Ground-state bootstrap of two coupled Kerr oscillators with two-photon driving

Bosonic modes a and b have, with no cut-off on the number of quanta,
  H = a†²a² + a†a − 0.25(a†² + a²) + b†²b² − 4b†b − (b†² + b²) + 0.5(a†b† + ab).
Bound its lowest eigenvalue E₀ on both sides.

Bounds, including derived ones, are rounded outwards (lower ones down, upper ones up). Widths and growth factors come from the printed numbers, and keep two significant digits.

Means are taken in a ground state, averaged over (a, b) → (−a, −b) and complex conjugation, so they are real. The equations of motion are
  [a, H] = 2a†a² − 0.5a† + a + 0.5b†
  [b, H] = 2b†b² + 0.5a† − 2b† − 4b
Stationarity, ⟨[O, H]⟩ = 0, gives
  O = a²: 4⟨a†a³⟩ + 4⟨a²⟩ − ⟨a†a⟩ + ⟨b†a⟩ − 0.5 = 0
  O = a†b: −2⟨a†b†a²⟩ + 2⟨b†²ab⟩ + 0.5⟨a²⟩ − 1.5⟨ab⟩ − 5⟨b†a⟩ − 0.5⟨b²⟩ = 0
  O = ab: 2⟨a†a²b⟩ + 2⟨b†ab²⟩ + 0.5⟨a†a⟩ − 3⟨ab⟩ − 2.5⟨b†a⟩ + 0.5⟨b†b⟩ + 0.5 = 0
  O = b²: 4⟨b†b³⟩ + ⟨b†a⟩ − 6⟨b²⟩ − 4⟨b†b⟩ − 2 = 0
No operator lowers the ground energy, so ⟨O†[H, O]⟩ ≥ 0:
  O = a: −2⟨a†²a²⟩ + 0.5⟨a²⟩ − ⟨a†a⟩ − 0.5⟨ab⟩ ≥ 0
  O = a†: 2⟨a†²a²⟩ − 0.5⟨a²⟩ + 5⟨a†a⟩ + 0.5⟨ab⟩ + 1 ≥ 0
  O = b: −2⟨b†²b²⟩ − 0.5⟨ab⟩ + 2⟨b²⟩ + 4⟨b†b⟩ ≥ 0
  O = b†: 2⟨b†²b²⟩ + 0.5⟨ab⟩ − 2⟨b²⟩ − 4 ≥ 0
  O = a†a: ⟨a²⟩ − 0.5⟨ab⟩ ≥ 0
  O = a†b: 2⟨a†²b†a²b⟩ − 2⟨a†b†²ab²⟩ − 0.5⟨a†a²b⟩ − 0.5⟨b†a²b⟩ + 2⟨a†ab²⟩ + 9⟨a†b†ab⟩ + 0.5⟨b†ab²⟩ − 2⟨b†²b²⟩ − ⟨ab⟩ + 2⟨b²⟩ + 5⟨b†b⟩ ≥ 0

For a short certificate, H equals −11.14 + Σ v†Gv, where the positive pivots of G's Gaussian elimination show that it is a sum of squares:
  v = (b², a², b†b, b†², 1), G = [0.17888, 0, 0.1682, 0, −1.076; 0, 1, 0, 0, −0.33194; 0.1682, 0, 0.775, −0.1682, −2.611157; 0, 0, −0.1682, 0.04612, 0.4357; −1.076, −0.33194, −2.611157, 0.4357, 10.78023], pivots ≈ 0.18, 1.0, 0.62, 2.6×10⁻⁴, 0.050
    v†Gv = a†²a² + b†²b² − 0.33194(a†² + a²) − 0.9767(b†² + b²) − 4.262834b†b + 10.87247
  v = (b, a, b†, a†), G = [0.009034, −0.03947, −0.0233, 0.00237; −0.03947, 0.98627, 0.49763, 0.08194; −0.0233, 0.49763, 0.2538, 0.03947; 0.00237, 0.08194, 0.03947, 0.01373], pivots ≈ 0.0090, 0.81, 0.0012, 0.0022
    v†Gv = 0.08194(a†² + a²) + a†a + 0.5(a†b† + ab) − 0.0233(b†² + b²) + 0.262834b†b + 0.26753
So E₀ ≥ −11.14.

By themselves, squares O†O with O above degree 2 add nothing, since their leading terms can't cancel. They count in the rows that impose both ⟨O†O⟩ ≥ 0 and ⟨O†[H, O]⟩ ≥ 0. The table has the least and greatest ⟨H⟩ that the constraints allow, for all O up to a degree, from exactly checked semidefinite duals. The width between them is relative to 0.714, the best upper bound's gain over the best coherent state, whose energy is about −9.745.

constraints | free moments | lower | upper | width | seconds
squares only | 25 | −10.700 | none | — | 0.05
both, degree 2 | 35 | −10.669 | −3.574 | 9.9 | 0.1
both, degree 3 | 76 | −10.479 | −10.271 | 0.29 | 1
both, degree 4 | 138 | −10.459485 | −10.4543 | 0.0073 | 8
both, degree 5 | 225 | −10.459389134 | −10.4582 | 0.0017 | 60

A trial state with 30 oscillator states a mode gives E₀ ≤ −10.459389133. With constraints left out at degree 4, each bound's distance from the opposite end of the best interval, [−10.459389134, −10.459389133], grows by the factor in brackets:

restriction | lower | upper
O above degree 2 only annihilates | −10.523 (×660) | −8.147 (×450)
O above degree 2 has at most one creation operator | −10.4651 (×60) | −10.411 (×9.5)
no O above degree 2 mixes modes | −10.471 (×120) | −10.225 (×46)
⟨O†[H, O]⟩ ≥ 0 only to degree 3, stationarity kept | −10.459488 (×1.0) | −10.4535 (×1.2)
⟨O†O⟩ only to degree 3 | −10.4645 (×53) | −10.440 (×3.8)

With ⟨H⟩ at most the trial state's energy, the constraints bound other means, beside uncertified values.

mean of | certified at degree 4 | an optimum with squares only
a†a | [0.47887, 0.47966] | 0.42
b†b | [3.3096, 3.3116] | 3.35
a†²a² | [0.15923, 0.15932] | 0.14
a†² + a² | [0.77698, 0.77713] | 0.73
a†b + b†a | [−2.38455, −2.38398] | −2.25
a†b† + ab | [−2.5748, −2.5725] | −2.41
a†b†ab | [1.6941, 1.6971] | 1.49

The best coherent state, rounded to a = −0.7 and b = 1.8, gives E₀ ≤ −9.717. On the Fock states |0, 2⟩, |0, 4⟩, |0, 6⟩, |1, 3⟩, |1, 5⟩,
  H = [−6, −2√3, 0, 0.5√3, 0; −2√3, −4, −√30, 0, 0.5√5; 0, −√30, 6, 0, 0; 0.5√3, 0, 0, −5, −2√5; 0, 0.5√5, 0, −2√5, 1],
and the vector (1, 0.98, 0.34, −0.45, −0.29) gives E₀ ≤ −9.77. The ratio ⟨a†²a²⟩/⟨a†a⟩² is in [0.6920, 0.6948], so the number distribution is narrower than Poisson's. The covariance of a†a and b†b is positive, in [0.1056, 0.1123].